Overlapping pair projectors on a graph of eight sites and nine bonds

Each site has d states, and Pᵢⱼ projects two sites on the pair state (i,j) = Σₖ|kk⟩/√d. Enclose the lowest eigenvalue E₀ of
  (a) H = −3P₁₂ − 4P₂₃ − 4P₂₄ − 4P₃₅ − 4P₄₅ − 4P₄₆ − 4P₅₇ − 4P₆₇ − 3P₇₈, with d = 5
  (b) H = −4P₁₂ − 2P₂₃ − 2P₂₄ − 4P₃₅ − P₄₅ − 4P₄₆ − 2P₅₇ − 2P₆₇ − 4P₇₈, with d = 3
  (c) H = −2P₁₂ − 2P₂₃ − 4P₂₄ − 3P₃₅ − 2P₄₅ − 3P₄₆ − 4P₅₇ − 2P₆₇ − 2P₇₈, with d = 3

Bounds, including intermediate ones, are rounded outwards (lower ones down, upper ones up). Percentages come from the rounded numbers as printed.

(a) Giving each term its own lowest eigenvalue, E₀ ≥ −34. Two projectors that share a site obey PP′P = P/d², so their ranges overlap by 1/d. Divide each bond's coupling into weights w for its two ends. Around one site, Σ wP is then at most the top eigenvalue of the Gram matrix with diagonal w and other entries √(ww′)/d. That matrix is diagonal plus rank one, so a number λ, no less than any w, is at least that eigenvalue if Σ w/(dλ − (d − 1)w) ≤ 1. Split −H into the left sides of
  3P₁₂ + (5/2)P₂₃ + 2P₂₄ ≤ 3.62, as 3/6.1 + 2.5/8.1 + 2/10.1 ≤ 0.9985
  (3/2)P₂₃ + (3/2)P₃₅ ≤ 1.8, as 1.5/3 + 1.5/3 = 1
  2P₂₄ + 2P₄₅ + (5/2)P₄₆ ≤ 3.09, as 2/7.45 + 2/7.45 + 2.5/5.45 ≤ 0.9957
  (5/2)P₃₅ + 2P₄₅ + 2P₅₇ ≤ 3.09, as 2.5/5.45 + 2/7.45 + 2/7.45 ≤ 0.9957
  (3/2)P₄₆ + (3/2)P₆₇ ≤ 1.8, as 1.5/3 + 1.5/3 = 1
  2P₅₇ + (5/2)P₆₇ + 3P₇₈ ≤ 3.62, as 2/10.1 + 2.5/8.1 + 3/6.1 ≤ 0.9985
So E₀ ≥ −17.02.

For an upper bound, take 4a + b + c with a = (1,2)(3,5)(4,6)(7,8), b = (1,2)(3,5)(4,8)(6,7), c = (1,2)(3,8)(4,6)(5,7). Two such products, drawn together, form loops, and overlap by d^(loops − pairs). Pᵢⱼ multiplies that by 1 if i and j are an odd number of steps apart on a loop, by 1/d if an even number, and by 1/d² if on different loops. So
  ⟨a|H|a⟩ = −(14 + 20/25) = −74/5
  ⟨a|b⟩ = 1/5, ⟨a|H|b⟩ = −(1/5)(18 + 16/25) = −466/125
  ⟨a|c⟩ = 1/5, ⟨a|H|c⟩ = −(1/5)(18 + 16/25) = −466/125
  ⟨b|H|b⟩ = −(11 + 23/25) = −298/25
  ⟨b|c⟩ = 1/25, ⟨b|H|c⟩ = −(1/25)(26 + 8/25) = −658/625
  ⟨c|H|c⟩ = −(11 + 23/25) = −298/25
and ⟨H⟩ = [16·(−74/5) + 8·(−466/125) + 8·(−466/125) − 298/25 + 2·(−658/625) − 298/25]/[16 + 8·(1/5) + 8·(1/5) + 1 + 2·(1/25) + 1] ≤ −15.1500.

Hence −17.02 ≤ E₀ ≤ −15.1500, a gap of 14% of the trial energy's depth below the spectrum's mean (at −34/25).

(b) Term by term, E₀ ≥ −25. Split −H into the left sides of
  4P₁₂ + (3/2)P₂₃ + P₂₄ ≤ 4.42, as 4/5.26 + 1.5/10.26 + 1/11.26 ≤ 0.9955
  (1/2)P₂₃ + P₃₅ ≤ 1.1, as 0.5/2.3 + 1/1.3 ≤ 0.9867
  P₂₄ + (1/2)P₄₅ + 3P₄₆ ≤ 3.24, as 1/7.72 + 0.5/8.72 + 3/3.72 ≤ 0.9934
  3P₃₅ + (1/2)P₄₅ + P₅₇ ≤ 3.24, as 3/3.72 + 0.5/8.72 + 1/7.72 ≤ 0.9934
  P₄₆ + (1/2)P₆₇ ≤ 1.1, as 1/1.3 + 0.5/2.3 ≤ 0.9867
  P₅₇ + (3/2)P₆₇ + 4P₇₈ ≤ 4.42, as 1/11.26 + 1.5/10.26 + 4/5.26 ≤ 0.9955
So E₀ ≥ −17.52.

For an upper bound, take 4a + b with a = (1,2)(3,5)(4,6)(7,8), b = (1,2)(3,5)(4,8)(6,7). So
  ⟨a|H|a⟩ = −(16 + 9/9) = −17
  ⟨a|b⟩ = 1/3, ⟨a|H|b⟩ = −(1/3)(18 + 7/9) = −169/27
  ⟨b|H|b⟩ = −(10 + 15/9) = −35/3
and ⟨H⟩ = [16·(−17) + 8·(−169/27) − 35/3]/[16 + 8·(1/3) + 1] = −9011/531 ≤ −16.9698.

Hence −17.52 ≤ E₀ ≤ −16.9698, a gap of 3.9% of the trial energy's depth below the spectrum's mean (at −25/9). Numerically (uncertified) E₀ ≈ −17.2724, so the upper bound has 55% of the slack.

(c) Term by term, E₀ ≥ −24. Split −H into the left sides of
  2P₁₂ + 2P₂₃ + (3/2)P₂₄ ≤ 3.09, as 2/5.27 + 2/5.27 + 1.5/6.27 ≤ 0.9983
  (5/2)P₂₄ + P₄₅ + 3P₄₆ ≤ 3.91, as 2.5/6.73 + 1/9.73 + 3/5.73 ≤ 0.9979
  3P₃₅ + P₄₅ + (5/2)P₅₇ ≤ 3.91, as 3/5.73 + 1/9.73 + 2.5/6.73 ≤ 0.9979
  (3/2)P₅₇ + 2P₆₇ + 2P₇₈ ≤ 3.09, as 1.5/6.27 + 2/5.27 + 2/5.27 ≤ 0.9983
So E₀ ≥ −14.

For an upper bound, take 2a + b + c with a = (1,2)(3,5)(4,6)(7,8), b = (1,2)(3,8)(4,6)(5,7), c = (1,6)(2,4)(3,5)(7,8). So
  ⟨a|H|a⟩ = −(10 + 14/9) = −104/9
  ⟨a|b⟩ = 1/3, ⟨a|H|b⟩ = −(1/3)(14 + 10/9) = −136/27
  ⟨a|c⟩ = 1/3, ⟨a|H|c⟩ = −(1/3)(14 + 10/9) = −136/27
  ⟨b|H|b⟩ = −(9 + 15/9) = −32/3
  ⟨b|c⟩ = 1/9, ⟨b|H|c⟩ = −(1/9)(18 + 6/9) = −56/27
  ⟨c|H|c⟩ = −(9 + 15/9) = −32/3
and ⟨H⟩ = [4·(−104/9) + 4·(−136/27) + 4·(−136/27) − 32/3 + 2·(−56/27) − 32/3]/[4 + 4·(1/3) + 4·(1/3) + 1 + 2·(1/9) + 1] = −63/5 = −12.6.

Hence −14 ≤ E₀ ≤ −12.6, a gap of 14% of the trial energy's depth below the spectrum's mean (at −8/3). Numerically E₀ ≈ −13.4083, so the upper bound has 58% of the slack.